Closed-form bounds for a C₂₄H₁₆ hydrocarbon with five hexagons in the Hubbard model

The molecule is C₂₄H₁₆, with the SMILES C=C1C=C2C=CC(=CC3=CC=CC=C3)C3=CC=C4C=CC=C1C4=C23. Its 24 carbons, numbered in that order, have one π orbital each, and the 28 bonds are 1–2–…–14, 15–16–…–24, 2–22, 4–24, 7–15, 9–14, 15–24 and 18–23. The Hamiltonian is H = −t Σ hᵢⱼ + U Σ nᵢ↑nᵢ↓, where hᵢⱼ = Σσ (c†ᵢσ cⱼσ + h.c.) hops along a bond. Here t = 1 and U = 12, so energies are in units of t.

We bracket E₀, the lowest energy of this finite lattice model with 24 π electrons, from the bond graph and its spectrum. Working figures are rounded, while bounds come from interval arithmetic.

Bounds are rounded outwards (lower ones down, upper ones up), and working figures to the nearest. Gaps and percentages come from the printed bounds, and a percentage after “at least” is rounded down.

The graph is bipartite, with the 12 atoms 1, 3, 5, 7, 9, 11, 13, 16, 18, 20, 22 and 24 on one sublattice and 12 on the other, so by Lieb's theorem the ground state has spin 0. Its adjacency matrix A has no zero eigenvalues, and the eigenvalues are ±x, where y = x² solves y¹² − 28y¹¹ + 337y¹⁰ − … + 36 = 0. So x = 2.57107, 2.20131, 2.00612, 1.89270, 1.51500, 1.35124, 1.15258, 1.13231, 1, 0.89701, 0.60278 and 0.19327. Dropping the repulsion gives E₀ ≥ −2Σx ≥ −33.031.

At half filling the repulsion equals 6Σ(nᵢ − 1)². Give each atom all of its repulsion and half of each hop. Its d neighbours act as one orbital with hopping √d/2, so that star's lowest energy is 3 − √(9 + d). With one of degree 1, 14 of degree 2 and nine of degree 3, E₀ ≥ −0.1623 − 14×0.3167 − 9×0.4642 = −8.7739.

Langer and Mattis's bound splits H − 72 by spin, into two copies of Tσ + 3Σsᵢ(nᵢσ − ½), where Tσ is one spin's hopping and sᵢ = 2nᵢ,−σ − 1 = ±1 is conserved. With s the diagonal matrix of those signs, each is at least −½tr√(A² + 9 − 3(As + sA)). Changing sign on one sublattice reverses only the last term, so by concavity it can be dropped:
E₀ ≥ 72 − tr√(A² + 9) ≈ 72 − 2(3.9510 + 3.7210 + 3.6089 + 3.5472 + 3.3608 + 3.2903 + 3.2138 + 3.2066 + 3.1623 + 3.1312 + 3.0600 + 3.0062) = −8.5186, and the certified bound is E₀ ≥ −8.519.

For upper bounds, let the two spins fill the negative levels of −A with opposite staggered potentials ±Δ. At Δ = 5.8, with ω = √(x² + Δ²), each eigenvalue ±x contributes −x²/ω to the hopping energy and Δ/ω to the total staggered moment.

x | eigenvalues | ω | x²/ω | Δ/ω
2.57107 | 2 | 6.34432 | 1.04194 | 0.91420
2.20131 | 2 | 6.20369 | 0.78111 | 0.93493
2.00612 | 2 | 6.13714 | 0.65576 | 0.94507
1.89270 | 2 | 6.10101 | 0.58717 | 0.95066
1.51500 | 2 | 5.99460 | 0.38288 | 0.96754
1.35124 | 2 | 5.95532 | 0.30659 | 0.97392
1.15258 | 2 | 5.91341 | 0.22465 | 0.98082
1.13231 | 2 | 5.90949 | 0.21696 | 0.98147
1.00000 | 2 | 5.88558 | 0.16991 | 0.98546
0.89701 | 2 | 5.86895 | 0.13710 | 0.98825
0.60278 | 2 | 5.83124 | 0.06231 | 0.99464
0.19327 | 2 | 5.80322 | 0.00644 | 0.99945

The hopping energy is −9.14564, and the moment per atom is m = 0.968034. Each atom's double occupancy is (1 − mᵢ²)/4, and uneven moments only lower the total, so this spin-density wave's repulsion is at most 72(1 − m²) ≈ 4.52953, and E₀ ≤ −4.616. A self-consistent unrestricted determinant reaches −4.619, with |n↑ − n↓| = 0.99 (1), 0.97 (3, 5, 6, 8, 10, 11, 12, 13, 14, 16, 17, 19, 20, 21) and 0.96 (2, 4, 7, 9, 15, 18, 22, 23, 24) on the atoms in brackets.

A product of singlets puts the six-electron ground state on the hexagons {4, 5, 6, 7, 15, 24}, {9, 10, 11, 12, 13, 14} and {18, 19, 20, 21, 22, 23} (at most −1.3998 each) and the two-electron one on 2–3 and 16–17 (6 − √40 = −0.3246 each), and leaves one electron on each of atoms 1 and 8. The other eight bonds average to zero, so E₀ ≤ −4.848.

With the product of singlets, −8.519 ≤ E₀ ≤ −4.848, a gap of 76% of that state's binding energy from separate atoms. A matrix-product state of bond dimension 200 reaches −6.006, so at least 31% of that gap is on the upper side. Redoing the closed-form constructions at other U, with Δ retuned (to 0, the free determinant, for U ≤ 1), gives:

U | E₀ ≥ | ≤ spin-density wave | ≤ product of singlets | gap to the best of these
0.5 | −30.242 | −30.030 | −25.356 | 0.71%
1 | −27.818 | −27.030 | −22.926 | 2.9%
2 | −23.793 | −21.068 | −18.700 | 13%
4 | −18.071 | −12.824 | −12.662 | 41%
8 | −11.747 | −6.833 | −7.088 | 66%
16 | −6.625 | −3.478 | −3.673 | 80%